The ground-state spin of Cr₈ as a triple cubane

All 8 sites are Cr³⁺ (s = 3/2). H = Σ J Sᵢ·Sⱼ over 16 bonds (model values, cm⁻¹):
J = 16 on 1–2, 1–3, 1–4, 2–3, 2–4, 3–4, 5–7, 5–8
J = 8 on 3–5, 3–6, 4–5, 4–6, 5–6
J = 6 on 6–7, 6–8, 7–8
Without diagonalizing, which total spin from 0 to 12 has the least energy E(S)? M is the total Sᶻ.

Bounds are rounded outwards (lower ones down, upper ones up). Differences and the percentage come from the printed bounds.

Lieb–Mattis fails on the loop 1–2–3–1, with its 3 antiferromagnetic bonds. A best collinear state turns 3, 4, 7, 8 down and frustrates 1–2, 3–4, 5–6, 7–8, for an energy −418.5 + 2×103.5 = −211.5 and |M| = 0.

S(A) sums the spins on the sites A, and a ⊗ b → c gives the sizes of two spins and of their sum. In a coupled state Sᵢ acts as gᵢS(A) (projection theorem), with g = 1 at first. Joining A to B adds the energy K times the product S(A)·S(B), where K = Σ J gᵢgⱼ over the bonds between them:
  Align S(1,5,6) to 9/2: g = 1/3, inner bonds 8×2.25 = 18.
  Align S(3,4,7) to 9/2: g = 1/3, inner bonds 16×2.25 = 36.
  S₂ with S(3,4,7), 3/2 ⊗ 9/2 → 3: product (12 − 3.75 − 24.75)/2 = −8.25, K = 2×16×(1/3) = 32/3, energy −88; g scales by (3.75 − 8.25)/12 = −3/8 and 11/8.
  S(1,5,6) with S₈, 9/2 ⊗ 3/2 → 3: product (12 − 24.75 − 3.75)/2 = −8.25, K = 16×(1/3) + 6×(1/3) = 22/3, energy −60.5; g scales by (24.75 − 8.25)/12 = 11/8 and −3/8.
  S(1,5,6,8) with S(2,3,4,7), 3 ⊗ 3 → 0: product (0 − 12 − 12)/2 = −12, K = 16×(−3/8)×(11/24) + 3×16×(11/24)×(11/24) + 4×8×(11/24)×(11/24) + 6×(11/24)×(11/24) + 6×(−3/8)×(11/24) = 2057/144, energy −2057/12.
So min E ≤ 18 + 36 − 88 − 60.5 − 2057/12 = −3191/12, with S = 0. A matrix-product state certifies E(0) ≤ −274.82. Any sector with a lower bound above that is out.

Split H − 16M into solvable pieces, whose minima add up to a lower bound. M′ is a piece's own M:
  −2 S₃·S₄ is least at 3/2 ⊗ 3/2 → 3: 2×(−2.25) = −4.5
  4 S₅·S(7,8) is least at 3/2 ⊗ 3 → 3/2: 4×(−6) = −24
  6 S₅·S(3,4,7,8) is least at 3/2 ⊗ 6 → 9/2: 6×(−10.5) = −63
  6 S₆·S(3,4) is least at 3/2 ⊗ 3 → 3/2: 6×(−6) = −36
  8 S(1,2,3,4)² − 16M′ is least at spin 0: 8×0 − 16×0 = 0
  S(3,4,5,6)² is least at spin 0: 0
  3 S(5,6,7,8)² − 16M′ is least at spin 2: 3×6 − 16×2 = −14
Bonds in several pieces get their full J: 16 + 2 − 2 = 16 on 3–4; 6 + 2 = 8 on 3–5, 3–6, 5–6; 2×6 + 4 = 16 on 5–7. The pieces' fields total 16 on every site. Subtract the squares' s(s+1) terms, 180. The sum is −4.5 − 24 − 63 − 36 − 14 − 180 = −321.5, so at M = S, E(S) ≥ −321.5 + 16S. That reaches −274.82 at S ≈ 2.92, and excludes S ≥ 3.

A moment bound minimizes ⟨H⟩ requiring only ⟨O†O⟩ ≥ 0 for spin polynomials O of a given degree (at degree 3, scalars and vectors on connected sites), and that S² acts as S(S+1) in the moments used. Optimality adds two facts about a sector's lowest state: ⟨[H, Sᵢ·Sⱼ×Sₖ]⟩ = 0, and ⟨[O, [H, O]]⟩ ≥ 0 for O = Σ c Sᵢ·Sⱼ. Certified bounds on E(S) (costs are for S = 0), with a dash where one wasn't run:
S | multiplets | degree 1 (13 moments, <0.1 s) ≥ | degree 2 (137, <0.1 s) ≥ | + optimality (137, 0.2 s) ≥ | + degree 3 (675, 3 s) ≥ | trial ≤
0 | 364 | −352.51 | −275.14 | −275.08 | −274.83 | −274.82
1 | 1000 | −346.82 | −270.64 | −270.51 | −269.84 | −269.41
2 | 1400 | −335.18 | −259.50 | – | – | –
3 | 1505 | −317.06 | −241.93 | – | – | –
The spins not listed are already excluded.

Degree 1 removes none; degree 2 removes S = 1 and 2. E(0) is enclosed to 0.01 cm⁻¹ (0.0036% of 274.82). So the ground state has S = 0, as the collinear state suggests. The lowest level of another spin lies between −269.84 + 274.82 = 4.98 and −269.41 + 274.83 = 5.42 cm⁻¹ higher.

Uncertified, symmetrized ⟨Sᵢ·Sⱼ⟩ at S = 0 in the last relaxation (trial state in brackets), for one bond of each symmetry class: 2.25 (2.25) on 1–2, −2.82 (−2.82) on 1–3, 2.25 (2.25) on 3–4, −2.10 (−2.10) on 3–5, −2.41 (−2.41) on 3–6, 2.22 (2.22) on 5–6, −2.90 (−2.90) on 5–7, −2.72 (−2.72) on 6–7, 2.25 (2.25) on 7–8.